Ground-state bootstrap of coupled anharmonic modes

On the whole of ℝ², with ħ = 1, H = ½(p_x² + p_y²) + V and
  V = 0.5x² + x⁴ − 0.5y² + 0.25y⁴ − 0.1x²y + 0.25x²y².
Bound the ground energy E₀ on both sides.

Bounds, including derived ones, are rounded outwards (lower ones down, upper ones up). Widths, growth factors and percentages come from the printed numbers, and keep two significant digits.

The ground state is invariant under x → −x. The partial derivatives of V are
  V_x = 4x³ + 0.5xy² − 0.2xy + x
  V_y = 0.5x²y + y³ − 0.1x² − y
Stationarity, ⟨[H, O]⟩ = 0, gives
  O = xp_x: ⟨p_x²⟩ = 4⟨x⁴⟩ + 0.5⟨x²y²⟩ − 0.2⟨x²y⟩ + ⟨x²⟩
  O = yp_y: ⟨p_y²⟩ = 0.5⟨x²y²⟩ + ⟨y⁴⟩ − 0.1⟨x²y⟩ − ⟨y²⟩
  O = p_y: 0.5⟨x²y⟩ + ⟨y³⟩ − 0.1⟨x²⟩ − ⟨y⟩ = 0
So E₀ = ⟨ε⟩, with ε = 3x⁴ + 0.75x²y² + 0.75y⁴ − 0.25x²y + x² − y².

Every state has ⟨O†O⟩ ≥ 0, and the ground state also has ⟨O†[H, O]⟩ ≥ 0, as O cannot lower its energy. For O = ∂_x + W, with a polynomial W, these are ⟨P⟩ ≥ 0 and ⟨N⟩ ≥ 0, where
  P = xV_x + W² − W_x, N = ½V_xx − 2WV_x + 0.5|∇W|², and likewise in the other variables.

From below:
  O = ∂_x + 1.7x: P₁ = 4x⁴ + 0.5x²y² − 0.2x²y + 3.89x² − 1.7
  O = ∂_y + 0.5y − 0.2x²: P₂ = 0.04x⁴ + 0.5x²y² + y⁴ − 0.3x²y − 0.75y² − 0.5
  ε − 0.5P₁ − 0.5P₂ = 0.98x⁴ + 0.25x²y² + 0.25y⁴ − 0.945x² − 0.625y² + 1.1
This equals 0.59 + vᵀGv, where the positive pivots of G's Gaussian elimination show that it is a sum of squares:
  v = (y², x², 1), G = [0.25, 0.125, −0.3125; 0.125, 0.98, −0.4725; −0.3125, −0.4725, 0.51], pivots ≈ 0.25, 0.92, 0.010
Hence E₀ ≥ 0.59.

From above:
  O = ∂_x + 2.5x: N₃ = −20x⁴ − 2.5x²y² + x²y + x² + 0.25y² − 0.1y + 3.625
  O = ∂_y + 1.9y: N₄ = −1.9x²y² − 3.8y⁴ + 0.38x²y + 0.25x² + 5.3y² + 1.305
  −ε − 0.2N₃ − 0.2N₄ = x⁴ + 0.13x²y² + 0.01y⁴ − 0.026x²y − 1.25x² − 0.11y² + 0.02y − 0.986
This equals −1.44 + vᵀGv:
  v = (y², x², y, 1), G = [0.01, 0.065, 0, −0.057; 0.065, 1, −0.013, −0.625; 0, −0.013, 0.004, 0.01; −0.057, −0.625, 0.01, 0.454], pivots ≈ 0.010, 0.58, 0.0037, 0.012
Hence E₀ ≤ 1.44.

Give weight 1 to x and y and weight 2 to each momentum. Both conditions, for all O up to a total weight, and stationarity, for products of two such O, form a semidefinite program in the moments. Its least and greatest ⟨H⟩ bound E₀, and its duals are checked exactly. The width between the bounds is relative to the zero-point energy, E₀ − min V ≈ 1.24.

constraints | free moments | lower | upper | width | seconds
⟨V⟩ with position moments only | 8 | −0.2501 | none | — | 0.02
weight 2, without ⟨O†[H, O]⟩ ≥ 0 | 7 | 0.60 | none | — | 0.02
weight 2 (8 operators) | 10 | 0.60 | 1.39 | 0.64 | 0.03
weight 3 (16 operators) | 20 | 0.9840 | 1.065 | 0.065 | 0.05
weight 4 (30 operators) | 30 | 0.990775 | 0.9937 | 0.0024 | 0.1
weight 5 (50 operators) | 48 | 0.99082449 | 0.990836 | 9.3×10⁻⁶ | 0.7
weight 6 (80 operators) | 65 | 0.99082473 | 0.99082485 | 9.7×10⁻⁸ | 3

Trial states give E₀ ≤ 0.99151 (Hartree product) and E₀ ≤ 0.99082474 (44 oscillator states a variable). The bootstrap's upper bound passes the first at weight 5.

With constraints left out at weight 4, each bound's distance from the opposite end of the best interval, [0.99082473, 0.99082474], grows by the factor in brackets:

restriction | lower | upper
momenta appear in no product | 0.979 (×240) | 1.39 (×140)
no product of two momenta | 0.99039 (×8.7) | 0.9940 (×1.1)
⟨O†[H, O]⟩ ≥ 0 only to weight 3, stationarity kept | 0.9840 (×140) | 1.065 (×26)
⟨O†O⟩ only to weight 3 | 0.9842 (×130) | 1.032 (×14)
no O of weight 4 acts on x | 0.9895 (×27) | 1.021 (×10)

The same constraints bound other means. The further columns are uncertified.

mean of | certified at weight 4 | a loose optimum at weight 2, without ⟨O†[H, O]⟩ ≥ 0 | Hartree product state
y | [0.0351, 0.0443] | 0.013 | 0.040
x² | [0.24932, 0.24978] | 0.3021 | 0.25
y² | [0.621, 0.634] | 1.07 | 0.63
x²y² | [0.1505, 0.1539] | 0.32 | 0.16
x⁴ | [0.17262, 0.17302] | 0.09125 | 0.17
p_x² | [1.01407, 1.01497] | 0.83 | 1.01

The loose optimum has ⟨x⁴⟩/⟨x²⟩² = 1.00, as if |x| took a single value, while the true ratio is in [2.766, 2.784]. A Gaussian with variances 0.24 and 0.56, centred at (0, 0.03), gives E₀ ≤ 1.0253, above the best upper bound by 2.8% of the zero-point energy. The harmonic approximation min V + ½Σω, with min V ≈ −0.25 and ω ≈ 1.30, 1.41, gives 1.105, which is provably too high.